Conditions for an energy difference from 2-RDM bounds: 6 electrons in 6 orbitals of triplet cyanocarbene with its C2–C3–H angle at 155°

Triplet cyanocarbene (C₂HN, SMILES N#C[CH], with its heavy atoms numbered from the left), with its C2–C3–H angle set to 155°. It lies in the xy plane. Bond lengths in Å: N–C2 1.20; C3–H 1.05. We keep 6 electrons in 6 localized ROHF/6-31G* orbitals of the triplet, and freeze the other 14. Filled in the mean field: 1 = σ(C3–H), 2 = π(N–C2). Half filled: 3 = p(N) − p(C3), 4 = pz(N) − pz(C3). Empty: 5 = π*(N–C2), 6 = σ*(C3–H).

H = Σ h_pq E_pq + ½ Σ (pq|rs)(E_pq E_rs − δ_qr E_ps), where E_pq = a_p†a_q + b_p†b_q, and a and b annihilate up and down electrons. Our bounds are for this finite model, defined by these rounded integrals, with h_pq = h_qp, (pq|rs) = (qp|rs) = (rs|pq) and all others zero. Repulsion integrals under 8 were replaced by their mean field. All energies are in millihartree.
h11 = −2808, h22 = −2078, h33 = −2271, h44 = −2285, h55 = −1698, h66 = −1788, h12 = −9, h13 = −26, h15 = −34, h16 = −257, h23 = 215, h25 = 73, h26 = −16, h35 = 151, h36 = 5, h56 = 49
(11|11) = 711, (11|22) = 234, (11|33) = 441, (11|44) = 427, (11|55) = 268, (11|66) = 661, (22|22) = 486, (22|33) = 327, (22|44) = 326, (22|55) = 490, (22|66) = 228, (33|33) = 494, (33|44) = 426, (33|55) = 357, (33|66) = 420, (44|44) = 456, (44|55) = 351, (44|66) = 407, (55|55) = 522, (55|66) = 260, (66|66) = 677
(13|13) = 40, (14|14) = 38, (15|15) = 11, (16|16) = 154, (23|23) = 69, (25|25) = 124, (34|34) = 24, (35|35) = 72, (36|36) = 25, (46|46) = 22
(11|13) = −10, (11|15) = 27, (11|16) = 22, (11|23) = −82, (11|25) = −16, (11|26) = 13, (11|35) = −99, (11|36) = 23, (11|56) = 15, (22|16) = 38, (22|23) = 55, (22|25) = −9, (22|26) = −11, (22|35) = 60, (22|36) = −21, (33|13) = 27, (33|16) = 92, (33|23) = −68, (33|35) = −75, (44|13) = 8, (44|16) = 90, (44|23) = −45, (44|35) = −46, (44|56) = 11, (55|15) = −8, (55|16) = 48, (55|23) = 41, (55|25) = −20, (55|26) = −9, (55|35) = 51, (55|36) = −19, (66|13) = −16, (66|15) = 26, (66|16) = −21, (66|23) = −78, (66|25) = −17, (66|26) = 15, (66|35) = −92, (66|36) = 22, (66|56) = 14
(12|13) = −9, (13|15) = −18, (13|16) = 16, (13|35) = −12, (13|36) = 21, (13|56) = −10, (14|34) = 9, (14|46) = 25, (15|36) = −8, (16|23) = −24, (16|35) = −28, (16|36) = −18, (16|56) = 12, (23|25) = 48, (23|26) = −10, (23|35) = 62, (25|35) = 33, (25|56) = −9, (26|35) = −8, (35|36) = −9, (36|56) = −10

Let Δ be the energy of the lowest quartet with 5 electrons less that of the lowest triplet with 6, which is an ionization energy within these orbitals. The difference of two lower bounds only estimates Δ. A rigorous window takes each lower bound against the other state's upper bound, so its width is the sum of the two gaps. Which conditions narrow it? The variational 2-RDM (two-electron reduced density matrix) lower bound, or bootstrap, is a semidefinite program. Its unknowns are the one- and two-body moments (expectation values), and it minimizes ⟨H⟩ under conditions that the true state meets. The moments that it finds, the minimizer, need not be those of any state. They can be taken real, and averaged over spin rotations and the changes of orbitals' signs that leave H unchanged. For an open shell, averaging over rotations makes the program smaller but the bound weaker. We start with the sum rules ⟨N⟩ = 6, ⟨E_pq N⟩ = 6⟨E_pq⟩ and ⟨S²⟩ = 2 for the triplet, or ⟨N⟩ = 5, ⟨E_pq N⟩ = 5⟨E_pq⟩ and ⟨S²⟩ = 15/4 for the quartet, and with ⟨O†O⟩ ≥ 0 for every O that removes two electrons (the P condition), adds two (Q) or moves one (G). At each step we try further conditions, going on to larger ones, up to a limit, if none gains much. We shortlist them by their results, and from that list keep for both states the cheapest that narrows the window at least nine tenths as much as the best. Where a cost differs between the states we give the larger.

For orbital 1, say, α1 = a1†a1, β1 = b1†b1, α1′ = 1 − α1, n1 = E11, m1 = 2 − n1, q1 = n1 − 1, S1 is its spin, and z1, s1 and d1 project on zero, single and double occupation. Numbers are computed in floating point unless they are called proved. Proved bounds are rounded outwards. Unproved energies and gains can be off by 1 in their last digit, as we round them so that they add up. Working uses the printed numbers, an expectation value given without working uses the unrounded moments, and a 0 may be a small number rounded.

The upper bounds come from trial states. Their main configurations are given as the number of electrons in each orbital, with their weights rounded down.
With 6 electrons, the lowest triplet eigenvector is at −8951.270, with 221100 92.0%, 211110 3.3%, 201120 1.6%, 212100 0.98%, 021102 0.60%, 202110 0.36%.
With 5 electrons, the lowest quartet eigenvector is at −8463.784, with 211100 93.1%, 210110 4.7%, 011102 0.55%, 111101 0.53%, 210101 0.34%, 201110 0.23%.
They put Δ at 487.486.

Step 1. P, Q and G leave gaps of 9.641 and 5.637. So the difference of the two lower bounds has an error of +4.004, and the window on Δ has width 15.278.

We look at the triplet. We show a few of the moments, rounded, in units of 10⁻⁴. We mostly pick ones that differ a lot from the trial state's, or that a test below depends on.
moment | meaning | trial state | minimizer
z2 | π(N–C2) empty | 209 | 319
m2n5 | holes in π(N–C2) times electrons in π*(N–C2) | 1110 | 1398
S2·S3 | spin correlation of π(N–C2) and orbital 3 | −155 | −206
S2·S4 | spin correlation of π(N–C2) and orbital 4 | 77 | 211
S4·S5 | spin correlation of orbital 4 and π*(N–C2) | 56 | 176
E61 | an electron from σ(C3–H) to σ*(C3–H) | −116 | −120
E52² | a pair from π(N–C2) to π*(N–C2) | −2512 | −2960
Against the trial state, the minimizer changes the terms of H that move no electrons by +13.33. Among the others, it saves most on moving a pair from π(N–C2) to π*(N–C2) (−5.55), then an electron from σ(C3–H) to σ*(C3–H) (−3.37), then a pair from σ(C3–H) to σ*(C3–H) (−3.15).

To find the numbered tests, we scan thousands of simple inequalities at the minimizer, and pick a few that it breaks, favouring short ones with a large estimated gain.

(1) X = α3 + α5 − α2′ takes integer values, so X(X − 1) ≥ 0.
⟨½X(X − 1)⟩ = ⟨α2′ − α2′α3 − α2′α5 + α3α5⟩ = 472 − 352 − 336 + 117 = −99, which is impossible. The trial state gives 3.7.

(2) The spin of orbital 4 can couple to π(N–C2) only while that holds one electron, and S2·S4 is −¾ in a singlet and ¼ in a triplet. So S2·S4 ≤ ¼ s2.
⟨¼ s2 − S2·S4⟩ = ¼(306) − 211 = −134.5, which is impossible. The trial state gives 36.

We look at the quartet.
moment | meaning | trial state | minimizer
d6 | σ*(C3–H) doubly occupied | 57 | 90
q2 | excess electrons in π(N–C2) | −20 | 148
s2 | π(N–C2) singly occupied | 9970 | 9812
S2·S6 | spin correlation of π(N–C2) and σ*(C3–H) | 22 | 68
E61² | a pair from σ(C3–H) to σ*(C3–H) | −1491 | −1837
Against the trial state, the minimizer changes the terms of H that move no electrons by +7.51. Among the others, it saves most on moving a pair from σ(C3–H) to σ*(C3–H) (−5.33), then an electron from σ(C3–H) to σ*(C3–H) (−2.30).

(3) W = S1·S6 − 3 S2·S6 vanishes unless σ*(C3–H) has an unpaired electron. If only orbital 1 has one too, W ≥ −¾, and if only 2 has, W ≥ −¾. If both have, W is −½ in the quartet and ½ ± ½√13 in the doublets. So, rounding down, W ≥ −(11/8) s6.
⟨(11/8) s6 + S1·S6 − 3 S2·S6⟩ = (11/8)(106) + (−20) − 3(68) ≈ −78, which is impossible. The trial state gives 58. Mixing in 78/136 ≈ 57% of the trial state would repair it, so alone it can close at most that much of the gap.

Erdahl's T1 condition is ⟨O†O + OO†⟩ ≥ 0 for any sum O of products of three annihilators. The three-body terms cancel. T2 is like T1, but for products of a creator followed by two annihilators. Braces limit O to some orbitals. Three sets in braces give the orbitals for each of O's three factors. Doublet or quartet limits O to that spin. We can ask that a few orbitals have a positive reduced density matrix, with only the electron numbers and spins that the other orbitals can complete. Its higher moments are new unknowns, shared with any other condition on those orbitals.
A condition's cost is its number of Lagrange multipliers: one for an equation or inequality, and r(r + 1)/2 for each spin block with r rows, which makes 2034 for P, Q and G. Its gain is the rise in the bound when we add it and solve again.
To search for good orbitals for a type of condition, we estimate the gains of many choices for one state, solve with up to three of the most promising, and list the best for that state. Other candidates may just take the orbitals of a numbered test. In all we solve with 15 conditions, and list 9.
condition | cost | triplet's gain | quartet's gain | error | width
(3) alone | 1 | 0.000 | 0.182 | +4.186 | 15.096
(1) for every choice of orbitals | 20 | 1.452 | 0.000 | +2.552 | 13.826
(2) for every choice of orbitals | 30 | 0.932 | 0.794 | +3.866 | 13.552
doublet T2 on {4}†{2,5}{2,3,5} | 36 | 1.831 | 0.095 | +2.268 | 13.352
T1 on {2,3,5} | 37 | 1.543 | 0.479 | +2.940 | 13.256
T2 on {4}†{2,5}{2,3,5} | 42 | 1.831 | 0.095 | +2.268 | 13.352
T2 on {2}†{1,6}{1,2,3,6} | 93 | 0.026 | 0.949 | +4.927 | 14.303
density matrix of {2,3,5} | 103 | 2.389 | 0.741 | +2.356 | 12.148
(3) for every choice of orbitals | 120 | 0.838 | 0.192 | +3.358 | 14.248
We keep the density matrix of {2,3,5}, and the gaps become 7.252 and 4.896.

Step 2. The triplet has the larger gap.
moment | meaning | trial state | minimizer
z1 | σ(C3–H) empty | 68 | 114
m1m2 | holes in σ(C3–H) times holes in π(N–C2) | 20 | 190
S2·S4 | spin correlation of π(N–C2) and orbital 4 | 77 | 178
E61 | an electron from σ(C3–H) to σ*(C3–H) | −116 | −115
E41E64 | electrons from σ(C3–H) to orbital 4 and from orbital 4 to σ*(C3–H) | −602 | −1053

The negative eigenvalues of the whole T1 matrix, over spin orbitals, add up to −1862 in those units, with most weight on products of the orbitals 136 (11%), 156 (10%), 234 (9%) and 245 (9%). Those of T2 add up to −7146, led by 3†16 (5%), 1†13 (4%), 6†36 (4%) and 1†16 (4%).

(4) This tests the amplitude for moving an electron from σ(C3–H) to σ*(C3–H) with the T1 operators u = a1b4a6, v = a1b1a4 and w = a4a6b6, writing (u,v) for ⟨u†v + vu†⟩.
(u,u) = ⟨α1β4α6 + α1′β4′α6′⟩ = ⟨α1′ − α1′β4 − α1′α6 + β4α6⟩ = 119 − 59 − 110 + 65 = 15
(v,v) = ⟨α1β1α4 + α1′β1′α4′⟩ = ⟨α4 + α1′β1′ − α1′α4 − β1′α4⟩ = 4998 + 114 − 60 − 59 = 4993
(w,w) = ⟨α4α6β6 + α4′α6′β6′⟩ = ⟨1 − α4 − α6 − β6 + α4α6 + α4β6 + α6β6⟩ = 10000 − 4998 − 119 − 119 + 56 + 65 + 103 = 4988
(u,v) = ⟨a6†b4†b1a4⟩ = −370
(u,w) = ⟨−a4†b6†b4a1⟩ = 370
(v,w) = ⟨a6†b6†b1a1⟩ = −863
For O = 18u + v − w, (O,O) = 324(15) + 4993 + 4988 + 36(−370) − 36(370) − 2(−863) = −10073, which is impossible. The trial state gives 3240.

(5) X = β1′ + α3 − α1′ takes integer values, so X(X − 1) ≥ 0.
⟨½X(X − 1)⟩ = ⟨α1′ − α1′β1′ − α1′α3 + β1′α3⟩ = 119 − 114 − 79 + 53 = −21, which is impossible. The trial state gives 20.3. So alone it can close at most 21/41.3 ≈ 51% of the gap.

T2′ extends T2 by letting each of its two squares add its own single annihilators, on any of the same orbitals, to O.
We solve with 19 conditions, and list 10.
condition | cost | triplet's gain | quartet's gain | error | width
(5) alone | 1 | 0.138 | 0.000 | +2.218 | 12.010
(4) with any coefficients | 6 | 0.412 | 0.437 | +2.381 | 11.299
T1 on {4}{1,6}{1,6} | 11 | 0.575 | 0.939 | +2.720 | 10.634
(5) for every choice of orbitals | 30 | 0.159 | 0.000 | +2.197 | 11.989
T1 on {1,4,6} | 37 | 0.575 | 0.939 | +2.720 | 10.634
T2′ on {1,6}†{4}{1,6} | 115 | 1.264 | 1.070 | +2.162 | 9.814
quartet T2 on {1,2,3,5,6}†{1,6}{3,6} | 120 | 0.891 | 0.124 | +1.589 | 11.133
T1 on {1,3,5,6} | 220 | 1.696 | 1.003 | +1.663 | 9.449
T1 on {1,3}{3,6}{1,2,5,6} | 281 | 2.107 | 1.759 | +2.008 | 8.282
quartet T2 on {1,2,5,6}†{1,3,6}{2,3,6} | 300 | 0.914 | 0.094 | +1.536 | 11.140
We keep T1 on {1,3}{3,6}{1,2,5,6}, and the gaps become 5.145 and 3.137.

Step 3. The triplet has the larger gap.
moment | meaning | trial state | minimizer
s4 | orbital 4 singly occupied | 10000 | 9883
z1 | σ(C3–H) empty | 68 | 107
m1n6 | holes in σ(C3–H) times electrons in σ*(C3–H) | 307 | 389
S2·S4 | spin correlation of π(N–C2) and orbital 4 | 77 | 172
E61 | an electron from σ(C3–H) to σ*(C3–H) | −116 | −148

(6) This tests the amplitude for moving an electron from σ(C3–H) to σ*(C3–H) with the T1 operators u = a1b4a6, v = a1b4a5 and w = a4a6b6.
(u,u) = ⟨α1β4α6 + α1′β4′α6′⟩ = ⟨α1′ − α1′β4 − α1′α6 + β4α6⟩ = 116 − 69 − 97 + 55 = 5
(v,v) = ⟨α1β4α5 + α1′β4′α5′⟩ = ⟨α1′ − α1′β4 − α1′α5 + β4α5⟩ = 116 − 69 − 33 + 189 = 203
(w,w) = ⟨α4α6β6 + α4′α6′β6′⟩ = ⟨1 − α4 − α6 − β6 + α4α6 + α4β6 + α6β6⟩ = 10000 − 4993 − 108 − 108 + 51 + 55 + 85 = 4982
(u,v) = ⟨−a6†a5α1′ + a6†a5β4⟩ = −(−12) + (−37) = −25
(u,w) = ⟨−a4†b6†b4a1⟩ = 327
(v,w) = 0
For O = 15u + 2v − w, (O,O) = 225(5) + 4(203) + 4982 + 60(−25) − 30(327) − 4(0) = −4391, which is impossible. The trial state gives 3541.

(7) The spin of σ(C3–H) can't pair fully with π(N–C2) and orbital 3 at once. They have spin j ≤ 1, and its product with a spin ½ is at least −(j + 1)/2. So S1·(S2 + S3) ≥ −s1.
⟨s1 + S1·S2 + S1·S3⟩ = 18 + (−14) + (−17) = −13, which is impossible. The trial state gives 42. So alone it can close at most 13/55 ≈ 24% of the gap.

We solve with 36 conditions, and list 11. From a long list like this one we also drop some at random, but never the best of all for that state.
condition | cost | triplet's gain | quartet's gain | error | width
(7) alone | 1 | 0.018 | 0.000 | +1.990 | 8.264
T1 on {4}{1,6}{5,6} | 34 | 0.408 | 0.707 | +2.307 | 7.167
density matrix of {1,2,3} | 103 | 0.088 | 0.194 | +2.114 | 8.000
T1 on {1,4,5,6} | 220 | 0.838 | 1.292 | +2.462 | 6.152
T2′ on {1,6}†{1,4}{4,6} | 231 | 0.643 | 1.168 | +2.533 | 6.471
T2 on {1,2,5,6}†{4}{1,3,5,6} | 664 | 1.291 | 1.585 | +2.302 | 5.406
T2′ on {1,3,4,6}†{1,6}{4,6} | 744 | 0.857 | 1.352 | +2.503 | 6.073
T1 on {1,3,4,5,6} | 875 | 1.371 | 1.677 | +2.314 | 5.234
T2′ on {1,5,6}†{3,4}{1,2,3,6} | 1884 | 1.022 | 1.582 | +2.568 | 5.678
T2 on {1,3,5,6}†{1,4,6}{1,5,6} | 1896 | 1.431 | 1.678 | +2.255 | 5.173
T1 on {1,3,6}{1,2,4,6}{2,3,4,5,6} | 1901 | 2.675 | 2.021 | +1.354 | 3.586
We keep T1 on {1,3,6}{1,2,4,6}{2,3,4,5,6}, and the gaps become 2.470 and 1.116.

Step 4. The triplet has the larger gap.
moment | meaning | trial state | minimizer
s4 | orbital 4 singly occupied | 10000 | 9960
m1n5 | holes in σ(C3–H) times electrons in π*(N–C2) | 26 | 82
m2n6 | holes in π(N–C2) times electrons in σ*(C3–H) | 29 | 89
S2·S4 | spin correlation of π(N–C2) and orbital 4 | 77 | 124
E61 | an electron from σ(C3–H) to σ*(C3–H) | −116 | −117

(8) X = α3 + α5 + α6 − α1′ − α2′ takes integer values, so X(X − 1) ≥ 0.
⟨½X(X − 1)⟩ = ⟨α1′ + α2′ + α1′α2′ − α1′α3 − α1′α5 − α1′α6 − α2′α3 − α2′α5 − α2′α6 + α3α5 + α3α6 + α5α6⟩ = 108 + 448 + 22 − 68 − 22 − 85 − 317 − 260 − 27 + 133 + 47 + 5 = −16, which is impossible. The trial state gives 7.9. So alone it can close at most 16/23.9 ≈ 67% of the gap.

We solve with 15 conditions, and list 10.
condition | cost | triplet's gain | quartet's gain | error | width
(8) alone | 1 | 0.093 | 0.000 | +1.261 | 3.493
doublet T2 on {4}†{2,5}{2,5} | 10 | 0.223 | 0.000 | +1.131 | 3.363
T2 on {4}†{2,5}{2,5} | 11 | 0.223 | 0.000 | +1.131 | 3.363
T2 on {2,5}†{4}{2,5} | 46 | 0.215 | 0.000 | +1.139 | 3.371
T1 on {2,3,4,5} | 220 | 0.267 | 0.000 | +1.087 | 3.319
quartet T2 on {1,2,3,5,6} | 1275 | 0.366 | 0.031 | +1.019 | 3.189
density matrices of {1,2,4,5} and {2,4,5,6} | 1626 | 0.460 | 0.295 | +1.189 | 2.831
T2′ on {1,2,5,6}†{1,6}{1,3,5} | 1695 | 0.065 | 0.223 | +1.512 | 3.298
all of T1 | 2695 | 0.823 | 0.292 | +0.823 | 2.471
quartet T2 | 4095 | 0.468 | 0.087 | +0.973 | 3.031
We keep all of T1, and the gaps become 1.647 and 0.824.

Step 5. The triplet has the larger gap.
moment | meaning | trial state | minimizer
m1m2 | holes in σ(C3–H) times holes in π(N–C2) | 20 | 96
m1n5 | holes in σ(C3–H) times electrons in π*(N–C2) | 26 | 84
m2n6 | holes in π(N–C2) times electrons in σ*(C3–H) | 29 | 89
E61 | an electron from σ(C3–H) to σ*(C3–H) | −116 | −117
E61E53 | electrons from σ(C3–H) to σ*(C3–H) and from orbital 3 to π*(N–C2) | 212 | 307

We solve with 15 conditions, and list 8.
condition | cost | triplet's gain | quartet's gain | error | width
density matrix of {2,3,4,5} | 813 | 0.461 | 0.032 | +0.394 | 1.978
T1 on {1,2,3,4,5} | 875 | 0.000 | 0.000 | +0.823 | 2.471
T2 on {2,3,4,5} | 2380 | 0.326 | 0.000 | +0.497 | 2.145
doublet T2 on {2,3,4,5,6}†{4,5}{2,3,4,6} | 2850 | 0.409 | 0.014 | +0.428 | 2.048
T2 on {2,3,4,5,6}†{4,5}{2,3,4,6} | 3480 | 0.409 | 0.014 | +0.428 | 2.048
quartet T2 | 4095 | 0.203 | 0.053 | +0.673 | 2.215
T2 on {1,2,3,5,6}†{1,2,3}{1,5,6} | 4475 | 0.091 | 0.211 | +0.943 | 2.169
T2 on {1,2,3,4,5,6}†{2,3,4,5}{2,3,4,6} | 11421 | 0.478 | 0.072 | +0.417 | 1.921
We keep T2 on {1,2,3,4,5,6}†{2,3,4,5}{2,3,4,6}, and the gaps become 1.169 and 0.752.

Step 6. The triplet has the larger gap.
moment | meaning | trial state | minimizer
s4 | orbital 4 singly occupied | 10000 | 9978
m1m2 | holes in σ(C3–H) times holes in π(N–C2) | 20 | 88
m2n6 | holes in π(N–C2) times electrons in σ*(C3–H) | 29 | 88
E61 | an electron from σ(C3–H) to σ*(C3–H) | −116 | −115
E61E53 | electrons from σ(C3–H) to σ*(C3–H) and from orbital 3 to π*(N–C2) | 212 | 284

We solve with 6 conditions, and list 5.
condition | cost | triplet's gain | quartet's gain | error | width
quartet T2 on {1,2,3,5,6}†{1,3,4,5,6}{2,3,4,5,6} | 2850 | 0.015 | 0.000 | +0.402 | 1.906
T2 on {1,2,3,5,6}†{1,3,6}{1,3,5,6} | 3315 | 0.026 | 0.248 | +0.639 | 1.647
doublet T2 on {1,2,3,5,6}†{2,3,5}{1,2,3,5,6} | 5565 | 0.280 | 0.096 | +0.233 | 1.545
T2 on {1,2,3,5,6} | 9150 | 0.400 | 0.369 | +0.386 | 1.152
T2′ on {1,2,3,5,6}†{1,2,3,6}{1,2,3,5,6} | 9790 | 0.580 | 0.425 | +0.262 | 0.916
We keep T2′ on {1,2,3,5,6}†{1,2,3,6}{1,2,3,5,6}, and the gaps become 0.589 and 0.327.

For comparison, P, Q and G would leave 1.699 and 0.830 with all of T1 at a cost of 2695, or 0.206 and 0.156 with all of T2′ at a cost of 30201.

For the member of the multiplet with Sz = S, which S₊ annihilates, instead of the average over rotations, P, Q and G alone would cost 5772 and leave an energy gap of 1.646 for the triplet and 0.032 for the quartet.

For the conditions that we kept, the Lagrange multipliers write H as a constant plus terms with nonnegative expectation values (a sum-of-squares certificate, too long to print). Rounding them and the trial states, checking in exact arithmetic and rounding the result outwards proves −8951.860 ≤ E(triplet) ≤ −8951.270 and −8464.111 ≤ E(quartet) ≤ −8463.783.
So 487.159 ≤ Δ ≤ 488.077.